The Hartree–Fock weight in peroxynitrous acid, from energy moments

Peroxynitrous acid, HNO₃, has the SMILES OON=O, whose order numbers its heavy atoms. The conformer taken has these (x, y, z) in Å: O1 (−0.18, −0.06, 1.33), O2 (−0.10, 0.59, 0.06), N3 (−0.23, −0.46, −0.95), O4 (−0.25, 0.04, −2.01), H on O1 (0.77, −0.11, 1.57). Ĥ is the Coulomb Hamiltonian of 8 electrons (24 more are frozen) in 8 orbitals: 13a² 14a² 15a² 16a² of Hartree–Fock (RHF) in cc-pVDZ, and the span of their 4 most occupied MP2 natural virtuals. Its rounded integrals define a finite-basis problem, not the continuum one. Energies are in mEh, with totals counted from E(RHF) = −279.413 Eh. The Fock levels are 13a −611 (42% on O1), 14a −558 (70% on O1), 15a −512 (62% on O2), 16a −456 (35% on O4), 17a 414 (37% on O2), 18a 442, 19a 473 (43% on O2) and 20a 1122. Percentages are uncertified weights of orbitals on atoms and, below, of vectors in excitations i → a of the RHF determinant (only the largest are listed).

ψ is the lowest of 1764 ¹A states (in C₁), with energy E₀. Bound w = |⟨Φ|ψ⟩|², for the RHF determinant Φ, from its Lanczos coefficients a_k (diagonal) and b_k, which encode its energy moments, and a sharp floor under the second level. Bounds are rounded outwards. Widths are taken from the printed bounds; other table entries, intermediate steps and diagnostics use unrounded values.

As exceptions, (V/D)², the share of the variance and the share of the slack come from the printed numbers.

The second ¹A level (32% 16a → 17a), rounded down, is β = 358. A verified Cholesky factorization of Ĥ − β plus a rank-one term proves that only ψ lies below it (this step needs the whole matrix, and is not timed below). So w is Φ's whole weight below 358. These are the heaviest excitations in ψ, each with the norm V and mean energy D of its part of ĤΦ, and the first-order weight (V/D)² (all uncertified):
excitation | coupling V | energy D | (V/D)² | weight in ψ
15a 16a → 17a 18a | 94 | 1172 | 0.0064 | 0.0035
15a 16a → 18a 19a | 87 | 1214 | 0.0051 | 0.0028
13a² → 17a² | 86 | 1368 | 0.0040 | 0.0027
15a² → 18a² | 79 | 1364 | 0.0034 | 0.0023
13a² → 17a 19a | 70 | 1490 | 0.0022 | 0.0019

Their V² make up 25% of the variance, b₁² = 371.69². With a₁ = 0, Cantelli's inequality gives w ≥ 358²/(358² + 371.69²) ≈ 0.481. Next, a₂ = 1958.02, so the Ritz values are 979.01 ∓ √(979.01² + 371.69²) = −68.18 and 2026.20. As E₀ is below the first, averaging (Ĥ − 2026.20)² in Φ gives w ≤ (371.69² + 2026.20²)/2094.38² ≈ 0.968 (Gauss). For the other side, the pivots of the Lanczos matrix minus β start from d₁ = −358, with d₂ = 1958.02 − 358 + 371.69²/358 = 1985.9. Closing the chain with a* = β + b₂²/d₂ = 358 + 701.29²/1985.9 = 605.6 makes β an eigenvalue, with the levels −101.3, 358 and 2307 (Gauss–Radau) and the lowest eigenvector (1, −0.2726, 0.2704). No spectrum with these moments has less weight below β (Chebyshev–Markov–Stieltjes), so w ≥ 1/(1 + 0.2726² + 0.2704²) ≈ 0.871.

Repeating this for 9 steps (25 ms to find a_k and b_k), the lowest levels also enclose E₀ (Lehmann, Ritz). The last column uses the uncertified w = 0.95343:
k | a_k | b_k | d_k | a* | E₀ ≥ | E₀ ≤ | w ≥ | w ≤ | width/(1 − w)
1 | 0 | 372 | −358 | −28 | −386.0 | 0 | 0.481 | 1 | 11
2 | 1958 | 701 | 1986 | 606 | −101.4 | −68.1 | 0.871 | 0.968 | 2.1
3 | 2803 | 1237 | 2197 | 1054 | −80.5 | −74.2 | 0.936 | 0.960 | 0.52
4 | 3174 | 1575 | 2120 | 1528 | −77.3 | −75.5 | 0.9485 | 0.9567 | 0.18
5 | 3612 | 1968 | 2084 | 2216 | −76.65 | −75.96 | 0.9516 | 0.9554 | 0.082
6 | 3730 | 1610 | 1514 | 2069 | −76.48 | −76.21 | 0.9525 | 0.9543 | 0.039
7 | 4121 | 1718 | 2051 | 1796 | −76.392 | −76.302 | 0.95307 | 0.95376 | 0.015
8 | 3384 | 1429 | 1588 | 1645 | −76.365 | −76.335 | 0.95328 | 0.95354 | 0.0056
9 | 3394 | 1373 | 1749 | 1436 | −76.3542 | −76.3452 | 0.953373 | 0.953463 | 0.0019

At k = 3, 73% of the slack is in the lower bound, whose spectrum puts 0.030 at 358. The true second level has 5.1×10⁻⁵, and the heaviest excited levels have 0.0019 at 450 (32% 16a → 17a), 0.0023 at 1592 (7.1% 15a² 16a → 17a 19a²) and 0.0057 at 1598 (2.6% 13a 15a → 17a 18a), uncertified. Lowering β to 141 or 11 would leave w ≥ 0.886 or 0.655. Knowing E₀ = −76.35 would give Eckart's w ≥ 358/434.35 ≈ 0.824, and Gordon's w ≤ 1/(1 + (76.35/371.69)²) ≈ 0.960, and then [0.942, 0.956] at k = 2, [0.9512, 0.9544] at k = 3 and [0.95279, 0.95377] at k = 4.

Varying O2–N3 (moving its two sides rigidly), with new orbitals each time:
O2–N3 | b₁ | a₂ | b₂ | β | w ≥ (Cantelli) | w at k = 2 | w later | heaviest excitation
1.30 Å | 343 | 1930 | 663 | 246 | 0.339 | [0.836, 0.972] | [0.9553, 0.9601] at k = 5 | 0.79% 15a² → 17a²
1.46 Å | 372 | 1958 | 701 | 358 | 0.481 | [0.871, 0.968] | [0.9516, 0.9554] at k = 5 | 0.35% 15a 16a → 17a 18a
1.70 Å | 446 | 2059 | 831 | 213 | 0.185 | [0.708, 0.959] | [0.9284, 0.9311] at k = 7 | 2.2% 16a² → 17a²
2.00 Å | 482 | 2054 | 962 | 34 | 0.004 | [0.268, 0.953] | [0.8631, 0.8678] at k = 10 | 6.9% 16a² → 17a²
2.30 Å | 491 | 2055 | 1040 | −69 | none | [0.016, 0.952] | [0.7553, 0.7599] at k = 13 | 15% 16a² → 17a²